Order of two Bloch levels at k = (0, 0, 1) in a body-centred tetragonal lattice with space group I4₁22

A particle in the infinite continuum has H = −∇² + V, with

V = 0.2 C₁ + 0.2 C₂ − 0.2 C₃
C₁ = cos x cos z + cos x sin z + cos y cos z − cos y sin z
C₂ = sin x sin y
C₃ = cos x cos y cos 2z

The coordinates are the phases bᵢ·r of the conventional cell's reciprocal basis, so ∇² = ∂x² + ∂y² + 0.25∂z², with energies in units of ħ²b₁²/2m. Reciprocal vectors G = (h, j, l) have integer entries with h + j + l even, and |G|² = h² + j² + 0.25l².

At Bloch vector k = (0, 0, 1), sector A is even under (x, y, z) → (−y, −x, −z) and (x, −y + π, −z + π/2). Sector B is even under (y, −x + π, z + π/2), and odd under (−y, −x, −z). Bound their lowest levels, E_A and E_B, and Δ = E_B − E_A.

Bounds are rounded outwards (lower ones down, upper ones up), and each term in a sum's upper bound is rounded up. Percentages, and bounds on Δ for this V, come from the printed numbers.

Term by term V ≥ −(0.2×4 + 0.2×1 + 0.2×1) = −1.2, and subdividing the cell proves V ≥ v = −0.601.

Sector A has symmetrized waves of kinetic energy 1, 2, 2.25, …, of which five are needed.

function | kinetic energy t | mean square
f₁ = sin x − sin y | 1 | 1
f₂ = sin(x + y) sin z − sin(x − y) cos z | 2.25 | 1/2
f₃ = sin 2x cos z + sin 2x sin z − sin 2y cos z + sin 2y sin z | 4.25 | 1
f₄ = cos 2x sin y − sin x cos 2y | 5 | 1/2
f₅ = sin 2x cos y cos 2z − cos x sin 2y cos 2z | 6 | 1/4

C₁f₁ = −f₂ + (1/2) f₃
C₂f₁ = −(1/2) f₁ − (1/2) f₄
C₃f₁ = (1/2) f₅
Vf₁ = −0.1 f₁ − 0.2 f₂ + 0.1 f₃ − 0.1 f₄ − 0.1 f₅

So f₁ has energy θ = 1 − 0.1 = 0.9, and squared couplings (after normalization) w₂ = 0.2²/2 = 0.02, w₃ = 0.1² = 0.01, w₄ = 0.1²/2 = 0.005 and w₅ = 0.1²/4 = 0.0025. Orthogonal to f₁, H ≥ t + v ≥ 2 − 0.601 = 1.399. By the Schur complement, any E below 1.399 with Σ w/(t + v − E) ≤ θ − E is a lower bound. At E = 0.868 the sum is 0.02/0.781 + 0.01/2.781 + 0.005/3.531 + 0.0025/4.531 ≤ 0.0257 + 0.0036 + 0.0015 + 0.0006 = 0.0314, and θ − E = 0.032, so E_A ≥ 0.868. Temple's inequality, with variance Σw = 0.0375 and the second level at least 1.399, gives 0.9 − 0.0375/0.499 ≥ 0.824. V averages 0 in f₂, so f₁ + u f₂ has energy (0.9 − 0.2 u + 1.125 u²)/(1 + 0.5 u²), and u = 0.15 gives E_A ≤ 0.886.

Sector B starts at t = 1, 2, 2.25, …, of which five are needed.

function | t | mean square
g₁ = sin x + sin y | 1 | 1
g₂ = sin(x + y) cos z − sin(x − y) sin z | 2.25 | 1/2
g₃ = sin 2x cos z + sin 2x sin z + sin 2y cos z − sin 2y sin z | 4.25 | 1
g₄ = cos 2x sin y + sin x cos 2y | 5 | 1/2
g₅ = sin 2x cos y cos 2z + cos x sin 2y cos 2z | 6 | 1/4

C₁g₁ = g₂ + (1/2) g₃
C₂g₁ = (1/2) g₁ − (1/2) g₄
C₃g₁ = (1/2) g₅
Vg₁ = 0.1 g₁ + 0.2 g₂ + 0.1 g₃ − 0.1 g₄ − 0.1 g₅

Here θ = 1 + 0.1 = 1.1, and w₂ = 0.2²/2 = 0.02, w₃ = 0.1² = 0.01, w₄ = 0.1²/2 = 0.005 and w₅ = 0.1²/4 = 0.0025. E must stay below 2 − 0.601 = 1.399. At E = 1.06 the sum is 0.02/0.589 + 0.01/2.589 + 0.005/3.339 + 0.0025/4.339 ≤ 0.0340 + 0.0039 + 0.0015 + 0.0006 = 0.0400, and θ − E = 0.04, so E_B ≥ 1.06. Temple's inequality, with variance Σw = 0.0375, gives 1.1 − 0.0375/0.299 ≥ 0.974. V averages 0 in g₂, so g₁ + u g₂ has energy (1.1 + 0.2 u + 1.125 u²)/(1 + 0.5 u²), and u = −0.17 gives E_B ≤ 1.083.

So far 0.174 ≤ Δ ≤ 0.215, which already puts A lower. Now let P project on a sector's n functions of least kinetic energy, listed above or not. Ritz's upper bound ignores the rest. Schur's lower bound keeps the couplings to them, but lowers V to −0.601 among them. Aronszajn's lowers W = V + 0.601 ≥ 0 to WP(PWP)⁻¹PW, and also bounds the second level, which Temple's inequality needs.

sector | n | Ritz (upper) | Schur | Aronszajn | Temple | (upper − best lower)/splitting | time
A | 1 | 0.900 | 0.868 | 0.870 | 0.824 | 15% | 5 ms
A | 3 | 0.8853 | 0.8791 | 0.8792 | 0.8688 | 3.1% | 5 ms
A | 7 | 0.88079 | 0.87996 | 0.87998 | 0.87759 | 0.41% | 5 ms
A | 17 | 0.8800571 | 0.8800529 | 0.8800529 | 0.8800247 | 0.0021% | 7 ms
A | 39 | 0.88005317 | 0.88005316 | 0.88005316 | 0.88005315 | 5.1×10⁻⁶% | 7 ms
B | 1 | 1.100 | 1.060 | 1.062 | 0.974 | 19% | 4 ms
B | 3 | 1.0827 | 1.0763 | 1.0764 | 1.0581 | 3.2% | 4 ms
B | 7 | 1.07820 | 1.07726 | 1.07727 | 1.07301 | 0.47% | 5 ms
B | 17 | 1.0773798 | 1.0773743 | 1.0773744 | 1.0773185 | 0.0027% | 6 ms
B | 39 | 1.07737470 | 1.07737468 | 1.07737468 | 1.07737463 | 1.0×10⁻⁵% | 8 ms

Hence 0.19732151 ≤ Δ ≤ 0.19732154, and A is lower. Among all the levels at this k (uncertified), E_A is band 3 and E_B is band 6.

First-order perturbation theory gives Δ = 0.2. Second order gives 0.9 − 0.02/1.25 − 0.01/3.25 − 0.005/4 − 0.0025/5 ≈ 0.87917 for A, which is provably too low, by about 0.45% of |Δ|. For B it gives 1.1 − 0.02/1.25 − 0.01/3.25 − 0.005/4 − 0.0025/5 ≈ 1.07917, which is provably too high, by about 0.91% of |Δ|.

With λV in place of V, second order predicts Δ ≈ 0.2 λ.

λ | predicted | certified Δ
−1 | −0.200 | [−0.198, −0.197]
0.25 | 0.0500 | [0.0499, 0.0500]
0.5 | 0.100 | [0.0996, 0.0997]
1 | 0.200 | [0.197, 0.198]
2 | 0.400 | [0.378, 0.379]
4 | 0.800 | [0.632, 0.633]